One electron on the bare nuclei of C₅H₅NO₂ (SMILES N#CC1(C(=O)O)CC1)

The 13 nuclei of C₅H₅NO₂ are fixed by this idealized Z-matrix, in bohr and degrees:
N1
C2 N1 2.2
C3 C2 2.7 N1 180
C4 C3 2.8 C2 114.5
O5 C4 2.3 C3 124.5 C2 84
O6 C4 2.55 C3 114 C2 −96
C7 C3 2.9 C2 117.5 C4 145
C8 C7 2.85 C3 60.5 C2 107
H9 O6 1.85 C4 104.5 C3 179
H10 C7 2.05 C3 118 C8 108
H11 C7 2.05 C3 118.5 C8 −108
H12 C8 2.05 C3 118.5 C7 108
H13 C8 2.05 C3 118.5 C7 −108
One nonrelativistic electron in ℝ³ has H = −½Δ − Σ Zᵢ/rᵢ in atomic units. We enclose the deepest levels of this ion, C₅H₅NO₂⁵⁷⁺.

Bounds are rounded outwards (lower ones down, upper ones up). Percentages come from the printed numbers.

Near a nucleus Z, the other 12 attract by Φ + U₁ + U₂ + …, where the multipole Uₗ has the angular mean square (Mₗrˡ)²/(2l+1), so M₁ is the field. Its 1s level should be near e = −Z²/2 − Φ. Distances are shown rounded, but all sums use them unrounded.
N1: Φ = 6/2.2 + 6/4.9 + 6/6.57 + 8/7.70 + 8/7.87 + 6/6.75 + 6/6.74 + 1/9.21 + 2×1/8.52 + 1/6.65 + 1/6.64 ≈ 9.343, so e ≈ −33.843. The fields, 1.2 from C2, 0.25 from C3, 0.14 from C4, 0.13 from O5 and 8 more, combine to M₁ = 2.16; M₂ = 0.687 and M₃ = 0.273.
C2: Φ = 7/2.2 + 6/2.7 + 6/4.63 + 8/5.99 + 8/6.10 + 6/4.79 + 6/4.78 + 1/7.55 + 2×1/6.50 + 1/5.16 + 1/5.15 ≈ 12.682, so e ≈ −30.682. The fields, 1.4 from N1, 0.82 from C3, 0.28 from C4, 0.26 from C8 and 8 more, combine to M₁ = 0.482; M₂ = 1.08 and M₃ = 0.181.
C3: Φ = 7/4.9 + 6/2.7 + 6/2.8 + 8/4.52 + 8/4.49 + 6/2.9 + 6/2.90 + 1/6.01 + 3×1/4.27 + 1/4.28 ≈ 14.589, so e ≈ −32.589. The fields, 0.82 from C2, 0.77 from C4, 0.71 from C8, 0.71 from C7 and 8 more, combine to M₁ = 0.298; M₂ = 0.426 and M₃ = 0.300.
C4: Φ = 7/6.57 + 6/4.63 + 6/2.8 + 8/2.3 + 8/2.55 + 6/4.89 + 6/4.92 + 1/3.51 + 1/5.22 + 1/6.59 + 1/6.63 + 1/5.29 ≈ 14.536, so e ≈ −32.536. The fields, 1.5 from O5, 1.2 from O6, 0.77 from C3, 0.28 from C2 and 8 more, combine to M₁ = 0.225; M₂ = 0.779 and M₃ = 0.475.
O5: Φ = 7/7.70 + 6/5.99 + 6/4.52 + 6/2.3 + 8/4.23 + 6/5.94 + 6/6.82 + 1/4.22 + 1/5.71 + 1/7.44 + 1/8.62 + 1/7.19 ≈ 10.427, so e ≈ −42.427. The fields, 1.1 from C4, 0.45 from O6, 0.29 from C3, 0.17 from C7 and 8 more, combine to M₁ = 2.27; M₂ = 0.623 and M₃ = 0.224.
O6: Φ = 7/7.87 + 6/6.10 + 6/4.49 + 6/2.55 + 8/4.23 + 6/6.70 + 6/5.66 + 1/1.85 + 1/7.04 + 1/8.53 + 1/7.17 + 1/5.33 ≈ 10.535, so e ≈ −42.535. The fields, 0.92 from C4, 0.45 from O5, 0.30 from C3, 0.29 from H9 and 8 more, combine to M₁ = 1.92; M₂ = 0.471 and M₃ = 0.193.
C7: Φ = 7/6.75 + 6/4.79 + 6/2.9 + 6/4.89 + 8/5.94 + 8/6.70 + 6/2.85 + 1/8.07 + 2×1/2.05 + 2×1/4.22 ≈ 11.807, so e ≈ −29.807. The fields, 0.74 from C8, 0.71 from C3, 0.26 from C2, 0.25 from C4 and 8 more, combine to M₁ = 1.82; M₂ = 0.338 and M₃ = 0.187.
C8: Φ = 7/6.74 + 6/4.78 + 6/2.90 + 6/4.92 + 8/6.82 + 8/5.66 + 6/2.85 + 1/7.37 + 2×1/4.22 + 2×1/2.05 ≈ 11.858, so e ≈ −29.858. The fields, 0.74 from C7, 0.71 from C3, 0.26 from C2, 0.25 from O6 and 8 more, combine to M₁ = 1.81; M₂ = 0.333 and M₃ = 0.187.

Cutting space into disjoint balls and their exterior, with Neumann conditions, lowers every level. For a nucleus alone in a ball of radius d, the slopes of hydrogen's regular s and p solutions at Zd give floors, in units of Z²: O (d = 0.7) has its first two levels above −0.503×64 and −0.181×64; N (d = 0.8) has its first two levels above −0.503×49 and −0.181×49; C (d = 0.8) has its first two levels above −0.509×36 and −0.193×36; H (d = 0.5) has no level under −3.056. In C4's ball the others attract by at most Σ Z/(distance − 0.8) ≈ 7/5.77 + 6/3.83 + 6/2 + 8/1.5 + 8/1.75 + 6/4.09 + 6/4.12 + 1/2.71 + 1/4.42 + 1/5.79 + 1/5.83 + 1/4.49, which rounds up to 19.8. The exterior's potential is harmonic, so it is lowest on some ball's surface. For each ball, here are that attraction, the floors under its first two levels, and the floor under the potential on its surface.
ball | others | first | second | surface
N1 | 11.9 | −36.6 | −20.8 | −20.7
C2 | 16.8 | −35.2 | −23.8 | −24.3
C3 | 19.3 | −37.7 | −26.3 | −26.8
C4 | 19.8 | −38.2 | −26.8 | −27.3
O5 | 12.8 | −45.0 | −24.4 | −24.3
O6 | 13.0 | −45.2 | −24.6 | −24.5
C7 | 15.2 | −33.6 | −22.2 | −22.7
C8 | 15.3 | −33.7 | −22.3 | −22.8
H9 (the worst H) | 15.0 | −18.1 | – | −17.0
So at most 8 levels lie under ρ = −27.3, set by C4's surface, and the ground energy is at least −45.2, against −1682 for the united atom.

With that count, Temple's lower bound lies about σ²/(−27.3 − e) under the energy of a trial function with variance σ². A plain 1s has σ² ≈ M₁²/Z² + 9M₂²/2Z⁴ + 45M₃²/Z⁶. The factor 1 + Σ Uₗ(1/(lZ²) + r/((l+1)Z)), over l ≤ L, cancels those multipoles and gains about 9M₁²/4Z⁴ + 15M₂²/2Z⁶ + 525M₃²/8Z⁸.
N1: σ² ≈ 2.16²/49 + 0.687²/534 + 0.273²/2614 ≈ 0.096, and with every remainder bounded it is at most 0.096, costing 0.096/6.54 = 0.015. Polarizing gains 0.0044 + 3.0×10⁻⁵ + 8.5×10⁻⁷, and leaves σ² ≤ 0.0016, 0.00022, 0.00017 for L = 1, 2, 3.
C2: σ² ≈ 0.482²/36 + 1.08²/288 + 0.181²/1037 ≈ 0.011, and with every remainder bounded it is at most 0.011, costing 0.011/3.38 = 0.0033. Polarizing gains 0.00040 + 0.00019 + 1.3×10⁻⁶, and leaves σ² ≤ 0.0044, 7.4×10⁻⁵, 5.4×10⁻⁵ for L = 1, 2, 3.
C3: σ² ≈ 0.298²/36 + 0.426²/288 + 0.300²/1037 ≈ 0.0032, and with every remainder bounded it is at most 0.0033, costing 0.0033/5.29 = 0.00062. Polarizing gains 0.00015 + 2.9×10⁻⁵ + 3.5×10⁻⁶, and leaves σ² ≤ 0.00076, 0.00011, 3.4×10⁻⁶ for L = 1, 2, 3.
C4: σ² ≈ 0.225²/36 + 0.779²/288 + 0.475²/1037 ≈ 0.0037, and with every remainder bounded it is at most 0.0039, costing 0.0039/5.24 = 0.00074. Polarizing gains 8.8×10⁻⁵ + 9.8×10⁻⁵ + 8.8×10⁻⁶, and leaves σ² ≤ 0.0025, 0.00028, 2.7×10⁻⁵ for L = 1, 2, 3.
O5: σ² ≈ 2.27²/64 + 0.623²/910 + 0.224²/5825 ≈ 0.081, and with every remainder bounded it is at most 0.082, costing 0.082/15.1 = 0.0054. Polarizing gains 0.0028 + 1.1×10⁻⁵ + 2.0×10⁻⁷, and leaves σ² ≤ 0.00071, 7.8×10⁻⁵, 6.4×10⁻⁵ for L = 1, 2, 3.
O6: σ² ≈ 1.92²/64 + 0.471²/910 + 0.193²/5825 ≈ 0.058, and with every remainder bounded it is at most 0.059, costing 0.059/15.2 = 0.0039. Polarizing gains 0.0020 + 6.3×10⁻⁶ + 1.5×10⁻⁷, and leaves σ² ≤ 0.00039, 4.2×10⁻⁵, 3.4×10⁻⁵ for L = 1, 2, 3.
C7: σ² ≈ 1.82²/36 + 0.338²/288 + 0.187²/1037 ≈ 0.092, and with every remainder bounded it is at most 0.093, costing 0.093/2.51 = 0.037. Polarizing gains 0.0058 + 1.8×10⁻⁵ + 1.4×10⁻⁶, and leaves σ² ≤ 0.0012, 0.00034, 0.00029 for L = 1, 2, 3.
C8: σ² ≈ 1.81²/36 + 0.333²/288 + 0.187²/1037 ≈ 0.091, and with every remainder bounded it is at most 0.092, costing 0.092/2.56 = 0.036. Polarizing gains 0.0057 + 1.8×10⁻⁵ + 1.4×10⁻⁶, and leaves σ² ≤ 0.0012, 0.00033, 0.00029 for L = 1, 2, 3.

Lehmann's method treats the 8 functions together: if (H−λ)(H−ρ) is negative on the span of m of them, m levels lie between λ and ρ. Terms between sites are bounded by Cauchy–Schwarz. This and Ritz's upper bounds take 1.4 s of interval arithmetic. The table has each level's enclosure without polarization, its widths before rounding as L grows, and the best enclosure.
level | near | L=0 | widths at L=1, 2, 3 | best | width/Φ
1 | O6 | [−42.5385, −42.5345] | 3×10⁻⁵, 2×10⁻⁶, 2×10⁻⁶ | [−42.536630, −42.536627] | 3×10⁻⁵%
2 | O5 | [−42.4325, −42.4270] | 5×10⁻⁵, 5×10⁻⁶, 4×10⁻⁶ | [−42.429964, −42.429960] | 4×10⁻⁵%
3 | N1 | [−33.858, −33.842] | 0.0002, 3×10⁻⁵, 2×10⁻⁵ | [−33.84706, −33.84702] | 0.0004%
4 | C3 | [−32.58922, −32.58860] | 0.0001, 2×10⁻⁵, 3×10⁻⁶ | [−32.588791, −32.588787] | 3×10⁻⁵%
5 | C4 | [−32.53647, −32.53572] | 0.0005, 6×10⁻⁵, 8×10⁻⁶ | [−32.535923, −32.535914] | 6×10⁻⁵%
6 | C2 | [−30.6853, −30.6819] | 0.001, 3×10⁻⁵, 2×10⁻⁵ | [−30.68261, −30.68258] | 0.0002%
7 | C8 | [−29.895, −29.858] | 0.0004, 0.0001, 0.0001 | [−29.8641, −29.8639] | 0.002%
8 | C7 | [−29.845, −29.807] | 0.0004, 0.0001, 0.0001 | [−29.8132, −29.8129] | 0.003%

The O levels spread over at least 0.106, from O6 up to O5. The C levels spread over at least 2.77, from C3 up to C7. To more digits C7's e is in [−29.8072072, −29.8072071], so level 8 lies between 0.00569 and 0.00600 below it. The balls' −45.2 was 6.3% too low.